TM gap above band 1 of a rectangular photonic crystal of round rods, with plane group pm

Light in the plane of an infinite crystal obeys −∇²E = (2πν)² εE, for the field perpendicular to the plane, where ν is 1 over the vacuum wavelength. The cell is spanned by perpendicular vectors of lengths 1 and 0.8. With centres in fractional coordinates, ε = 12 in a disc of radius 0.14 centred at (0, 0.8); ε = 12 in discs of radius 0.07 centred at (0.2, 0.2) and (0.8, 0.2); and ε = 1 elsewhere. Bound max ν₁(k) and min ν₂(k) over the Brillouin zone.

Bounds, including that on |k|, are rounded outwards (lower ones down, upper ones up). So are the percentages that bound gap/midgap, which come from the printed bounds on ν.

Wave vectors are listed in the reciprocal basis, so exp(2πi G·r) is periodic for integers G = (h, j), and |G|² = h² + 1.5625j². The discs fill f = π×0.14²/0.8 ≈ 0.07697 and 2×π×0.07²/0.8 ≈ 0.03848 of the cell. So ε has mean 2.270 and Fourier coefficients 11 × Σ f F S, where F = 2J₁(x)/x at x = 2π|G| × radius, and S is the mean of exp(−2πi G·r) over the centres. These are the first few, with each entry calculated from unrounded values:

G | G² | x | F | S | coefficient
(1, 0) | 1 | 0.88, 0.44 | 0.906, 0.976 | 1, 0.309 | 0.895
(0, 1) | 1.5625 | 1.10, 0.55 | 0.856, 0.963 | 0.309 + 0.951i, 0.309 − 0.951i | 0.350 + 0.302i
(1, 1) | 2.5625 | 1.41, 0.70 | 0.772, 0.939 | 0.309 + 0.951i, 0.095 − 0.294i | 0.240 + 0.505i
(2, 0) | 4 | 1.76, 0.88 | 0.660, 0.906 | 1, −0.809 | 0.248
(2, 1) | 5.5625 | 2.07, 1.04 | 0.550, 0.871 | 0.309 + 0.951i, −0.25 + 0.769i | 0.052 + 0.727i
(0, 2) | 6.25 | 2.20, 1.10 | 0.506, 0.856 | −0.809 + 0.588i, −0.809 − 0.588i | −0.640 + 0.039i
(1, 2) | 7.25 | 2.37, 1.18 | 0.445, 0.835 | −0.809 + 0.588i, −0.25 − 0.182i | −0.393 + 0.157i

Write [g] for a function's matrix in the kept plane waves. Ritz's method, with [ε], gives upper bounds. By Cauchy–Schwarz, multiplication by a positive g is at least the operator that is [1/g]⁻¹ on those waves and 0 on the rest. Apply that to g = c − ε, with a constant c > 12. The omitted waves then decouple and see ε = c. So replacing [ε] by c − [1/g]⁻¹ gives lower bounds, so long as each omitted wave has |k + G|² ≥ cν².

For example, at k = (1/2, 0) keep the two waves with |k + G|² = 0.25, the next having 1.8125. The better standing wave puts 0.1155 + 0.0814 of its square in the discs, so its Ritz value is ν² ≈ 0.25/(0.1969×12 + 0.8031×1), and ν₁ ≤ 0.282. For ν = 0.246, c ≈ 29.95, and the replacement's larger eigenvalue is c − 1/(0.1969×0.055710 + 0.8031×0.034542) ≈ 4.117, at most |k|²/ν² ≈ 4.131. So ν₁ ≥ 0.246 there.

Symmetry and time reversal leave 1/4 of the zone, a quadrilateral with corners Γ = (0, 0), X = (1/2, 0), Y = (0, 1/2) and S = (1/2, 1/2). There |k| ≤ 0.8004, so c = (least omitted |G| − 0.8004)²/0.57², rounded down, serves up to ν = 0.57. Where a coarse search puts the edges:

waves | next G² | c | ν₁ at S | ν₂ at X | time
15 | 6.25 | 8.89 | ≤ 0.370, no lower bound | ≤ 0.417, no lower bound | 5 ms
47 | 18.0625 | 36.6 | [0.3539, 0.3607] | [0.400, 0.412] | 17 ms
133 | 55.0625 | 134 | [0.35935, 0.36029] | [0.4089, 0.4101] | 89 ms
353 | 140.5625 | 376 | [0.36000, 0.36022] | [0.40971, 0.41000] | 1.1 s

With 353 waves, the symmetry points and corners have:

k | vacuum ν² | ν₁ | ν₂
Γ | 0, 1 (×2) | [0.000, 0.001] | [0.536, 0.538]
X | 1/4 (×2) | [0.267, 0.269] | [0.409, 0.410]
Y | 0.39 (×2) | [0.332, 0.333] | [0.433, 0.435]
S | 0.64 (×4) | [0.360, 0.361] | [0.503, 0.505]

The quadratic form is convex in k. So on a triangle, the top Ritz value in the centre's lowest state is greatest at a corner, and bounds ν₁ from above. Five triangles give ν₁ ≤ 0.4093:

corners | its ν there
Γ, Y, (1/4, 1/4) | 0.0596, 0.3895, 0.2529
Γ, X, (1/4, 1/4) | 0.0479, 0.3159, 0.2547
(1/4, 1/4), Y, S | 0.2832, 0.3519, 0.4093
(1/4, 1/4), X, (1/2, 1/4) | 0.2680, 0.2808, 0.3247
(1/4, 1/4), (1/2, 1/4), S | 0.2896, 0.3168, 0.3985

For ν₂, take the lower-bound form, replace it by its tangent in k at the centre, and add a large penalty, of rank one, on its own lowest state there. The least eigenvalue is then at most ν₂², and concave in k, so it's least at a corner. Five triangles give ν₂ ≥ 0.3586:

corners | its ν there
Γ, Y, S | 0.4451, 0.3754, 0.4183
Γ, (1/4, 0), (1/4, 1/4) | 0.5261, 0.4798, 0.4813
(1/4, 0), X, (1/4, 1/4) | 0.4775, 0.3586, 0.4824
(1/4, 1/4), X, (1/2, 1/4) | 0.4798, 0.3623, 0.4537
(1/4, 1/4), (1/2, 1/4), S | 0.4650, 0.4586, 0.4679

Now bisect the worst cell repeatedly, each half keeping its parent's bound if that is better.

triangles | max ν₁ ≤ | min ν₂ ≥ | gap/midgap ≥ | time
2 + 2 | 0.4679 | 0.3342 | not proved | 0.5 s
5 + 5 | 0.4093 | 0.3586 | not proved | 1.6 s
20 + 20 | 0.3634 | 0.4065 | 11.1% | 8.0 s
80 + 80 | 0.3603 | 0.4097 | 12.8% | 34 s

So 0.3603 < ν < 0.4097 has no TM mode. Conversely ν₁ ≥ 0.3600 at S and ν₂ ≤ 0.4100 at X, which encloses both edges and limits the ratio to 13.0%. Before rounding, the cutoff's uncertainty in those two levels makes up nearly all of the enclosures' combined width. Those two Ritz states hold 90% and 42% of their electric energy where ε = 12.

TE modes fill this gap: band 1 runs from 0 at Γ to above 0.569 at S.

With 147 waves and other sizes:

radius | max ν₁ | min ν₂
0.125, 0.055 | [0.384, 0.387] | [0.438, 0.441]
0.135, 0.065 | [0.367, 0.369] | [0.418, 0.421]
0.145, 0.075 | [0.351, 0.353] | [0.398, 0.400]
0.155, 0.085 | [0.337, 0.339] | [0.377, 0.380]

Raising ε anywhere lowers every frequency, so 0.369 < ν < 0.398 stays free of TM modes even if each radius errs independently by up to 0.005.